Exact dimer ground states of a spin-(2, 2, ½, ½) chain with two dimers per cell

Each cell n ∈ ℤ has spins aₙ, bₙ, cₙ and dₙ of lengths 2, 2, ½ and ½ (ħ = 1), in that order. With Tₙ = aₙ + bₙ and Uₙ = cₙ + dₙ,

H = D + λV, D = Σₙ [0.5 Tₙ² + 0.5 Uₙ²], V = Σₙ [cₙ·Tₙ₊₁ + aₙ·Uₙ + bₙ·Uₙ + aₙ₊₁·Uₙ].

Singlets on these dimers have energy 0. Bracket the range −λ₋ ≤ λ ≤ λ₊ in which no state is lower.

Bounds are rounded outwards (lower ones down, upper ones up), but values after ≈ are rounded to the nearest. Percentages come from the printed bounds.

If C is a spin, or a sum of spins, outside a dimer of total spin T, and has length at most ℓ, then −r T²/2 ≤ C·T ≤ ℓ T²/2, with r = 1 for ℓ = ½ and ℓ + 1 otherwise, the triplet being the worst case. H ≥ 0 as long as each dimer's term in D pays for its terms in λV.

For λ > 0, the terms of V, grouped by dimer, obey cₙ₋₁·Tₙ ≥ −Tₙ²/2 and (aₙ + bₙ + aₙ₊₁)·Uₙ ≥ −7 Uₙ²/2, so λ₊ ≥ 1/7. H is also the sum of the translates of

0.5 T₂² + 0.35 U₁² + 0.15 U₂² + λ[c₁·T₂ + a₂·U₂ + b₂·U₂ + a₂·U₁],

which on c₁…d₂ first turns negative at |λ| = 0.42596 for total spin 0, 0.4281 for 1, 0.5657 for 2 and 1.2947 for 3 (and no sooner for any other), so λ₊ ≥ 0.425.

Any state with ⟨λV⟩ < 0 wins once |λ| > ⟨D⟩/|⟨V⟩|. Trial states that gained little or nothing are left out. As a product state that repeats every two cells, couple c₁ + b₂ (spin 5/2) with a₂ to total spin ½, pointing down, so that ⟨c₁·a₂⟩ = −7/5, ⟨a₂·b₂⟩ = −28/5, ⟨cᶻ₁⟩ = −7/30, ⟨bᶻ₂⟩ = −14/15 and ⟨aᶻ₂⟩ = 2/3; likewise c₂ + b₃ with a₃, pointing up; point d₂ up and d₁ down. Per cell this has ⟨D⟩ = 19/15 and ⟨V⟩ = −524/225, so λ₊ ≤ 285/524 ≈ 0.5439. The best state of a finite run, with singlets elsewhere, gives λ₊ ≤ 0.5303 on c₁…b₂ (total spin 1) and 0.4740 on c₁…b₃ (0). Matrix-product states of bond dimension χ give λ₊ ≤ 1.6520/3.5386 ≤ 0.4669 (χ = 4), 1.6057/3.5433 ≤ 0.4532 (χ = 8), 1.6017/3.5788 ≤ 0.4476 (χ = 16) and 1.6028/3.5868 ≤ 0.4469 (χ = 32). The shares printed above for c₁…d₂ are rounded, so its optimized bound below is higher. Sharing each term among its copies in a cluster, equally or optimally, gives these lower bounds on λ₊:

best cluster tried of each length | equal shares | optimized | short of 0.4469 by | time
c₁…d₂ | 0.352 | 0.426 | 4.7% | 0.04 s
c₁…a₃ | 0.333 | 0.436 | 2.4% | 0.1 s
c₁…b₃ | 0.383 | 0.436 | 2.4% | 3 s

So 0.436 ≤ λ₊ ≤ 0.4469. The lower bound comes from the row c₁…a₃, and the upper from the state with χ = 32, by separate certificates that are not printed.

For λ < 0, the terms of −V, grouped by dimer, obey −cₙ₋₁·Tₙ ≥ −(1/2) Tₙ²/2 and −(aₙ + bₙ + aₙ₊₁)·Uₙ ≥ −6 Uₙ²/2, so λ₋ ≥ 1/6. H is also the sum of the translates of

0.5 T₂² + 0.4 U₁² + 0.1 U₂² + λ[c₁·T₂ + a₂·U₂ + b₂·U₂ + a₂·U₁],

which on c₁…d₂ first turns negative at |λ| = 0.6496 for total spin 1, 0.6305 for 2, 0.7149 for 3 and 0.8980 for 4 (and no sooner for any other), so λ₋ ≥ 0.63.

As a product state that repeats every cell, couple d₁ + a₂ (spin 5/2) with b₂ to total spin ½, pointing up, so that ⟨d₁·b₂⟩ = −7/5, ⟨a₂·b₂⟩ = −28/5, ⟨dᶻ₁⟩ = 7/30, ⟨aᶻ₂⟩ = 14/15 and ⟨bᶻ₂⟩ = −2/3; point c₁ up. Per cell this has ⟨D⟩ = 19/15 and ⟨V⟩ = 404/225, so λ₋ ≤ 285/404 ≈ 0.7054. Finite runs give λ₋ ≤ 0.6874 on c₁…b₃ (total spin 2). Matrix-product states give λ₋ ≤ 1.3674/2.0882 ≤ 0.6549 (χ = 8) and 1.3677/2.1049 ≤ 0.6498 (χ = 16). The shares printed above for c₁…d₂ are rounded, so its optimized bound below is higher. Clusters give these lower bounds on λ₋:

best cluster tried of each length | equal shares | optimized | short of 0.6498 by | time
c₁…d₂ | 0.471 | 0.632 | 2.7% | 0.05 s
c₁…a₃ | 0.4999 | 0.632 | 2.7% | 0.1 s
a₁…d₂ | 0.3799 | 0.637 | 2.0% | 3 s

So 0.637 ≤ λ₋ ≤ 0.6498. The lower bound comes from the row a₁…d₂, and the upper from the state with χ = 16, by separate certificates that are not printed.